Partition function of an Ising antiferromagnet on a small-world ring

Spins σ = ±1 on sites a to n have H = −ΣJσσ′ over 21 bonds.
J = −1: ab, ac, an, bc, bm, cd, cf, cn, de, dj, dm, ef, fg, gh, hi, ij, ik, jk, kl, lm, mn
Bound ln Z at kT = 1.

Bounds are rounded outwards (lower ones down, upper ones up), and the gaps between them come from the printed numbers.

As a trial state, keep only the tree an, bc, bm, cd, de, dj, ef, fg, hi, ik, kl, lm, mn. Correlations multiply along it, with t = tanh(1) = 0.7616, so the other bonds' J⟨σσ⟩ are: ab via nm, t³; ac via nmb, −t⁴; cf via de, t³; cn via bm, t³; dm via cb, t³; gh via fedcbmlki, −t¹⁰; ij via klmbcd, t⁷; jk via dcbml, −t⁶. Gibbs–Bogoliubov adds (4t³ − t⁴ − t⁶ + t⁷ − t¹⁰)/T to 14 ln 2 + 13 ln cosh(1), so ln Z ≥ 16.661. Retuning the tree's correlations gives 17.418, with bm moving most, to −0.99.

If a random tree contains each bond with probability ρ, then H is the mean of tree models with couplings J/ρ, and convexity bounds ln Z from above. With the two trees
an, bc, bm, cf, de, dm, fg, hi, ik, jk, kl, lm, mn
ab, ac, cd, cn, de, dj, ef, fg, gh, ij, jk, kl, lm
equally likely, ln Z ≤ 14 ln 2 + 8 ln cosh(2) + 5 ln cosh(1) ≤ 22.473. Over all 16,296 spanning trees, ρ is the effective resistance: it runs from 321/679 on ac to 544/679 on fg. The unrounded values give 22.274.

Any n sites can hold Σρ ≤ n − 1, and within that limit the best ρ evens out |J|/ρ. Taking the densest part each time, and then contracting it, gives the bonds among a, b, c, d, m, n, with Σ|J| = 9 for five tree bonds; then the rest, with Σ|J| = 12 for eight tree bonds. So ln Z ≤ 14 ln 2 + 5 ln cosh(9/5) + 8 ln cosh(3/2) ≤ 22.217, whatever the signs.

Splitting Z by the relative signs of some spins merges them into one, which feels the sum of their fields. Each line bounds one branch's ln Z with its own best ρ, after any constant ΣJσσ′/T among the merged spins.
a = c: field −2b − d − f − 2n; −1 + 13 ln 2 + 4 ln cosh(2) + 8 ln cosh(3/2) ≤ 20.1545
a = −c: field d + f; 1 + 13 ln 2 + 2 ln cosh(3/2) + 8 ln cosh(11/8) + 2 ln cosh(1) ≤ 18.5400
a = c = e: field −2b − 2d − 2f − 2n; −1 + 12 ln 2 + 4 ln cosh(9/4) + ln cosh(2) + 6 ln cosh(3/2) ≤ 20.0471
a = c = −e: field −2b − 2n; −1 + 12 ln 2 + 3 ln cosh(2) + 2 ln cosh(3/2) + 3 ln cosh(4/3) + 3 ln cosh(1) ≤ 16.4271
a = −c = e: field 0; 1 + 12 ln 2 + 2 ln cosh(3/2) + 3 ln cosh(4/3) + 5 ln cosh(1) ≤ 15.3197
a = −c = −e: field 2d + 2f; 1 + 12 ln 2 + 2 ln cosh(2) + 2 ln cosh(3/2) + 5 ln cosh(7/5) + 2 ln cosh(1) ≤ 18.3757
The table sums Z over these branches and those of further splits, giving each its own retuned tree for the lower bound. The spins are picked greedily for the upper bound, in an untimed search. Gaps are relative to ln Z − 14 ln 2, which by enumeration is 8.357.
spins merged | ln Z ≥ | ln Z ≤ | gap | time
ac | 17.442 | 20.336 | 35% | 0.1 s
ace | 17.523 | 20.249 | 33% | 0.2 s
acem | 17.541 | 20.225 | 32% | 0.4 s
acemb | 17.548 | 20.225 | 32% | 0.6 s
acembn | 17.548 | 20.225 | 32% | 1 s
acembnd | 17.533 | 20.227 | 32% | 2 s
acembndk | 17.873 | 19.282 | 17% | 2 s

Of three rings of 3 bonds, all are frustrated; of six rings of 4 bonds, none is frustrated. Enumeration gives the levels −15 (×12), −13 (×42), −11 (×128), −9 (×382), … and ln Z = 18.061. Bethe's choice ρ = 1 gives 18.813. At other temperatures, without branching, ln Z is bounded as follows.
T | tree ≥ | exact | reweighted ≤
4 | 10.12 | 10.33 | 10.75
2 | 11.58 | 12.11 | 13.57
1/2 | 31.63 | 32.55 | 42.72
1/4 | 61.38 | 62.49 | 84.70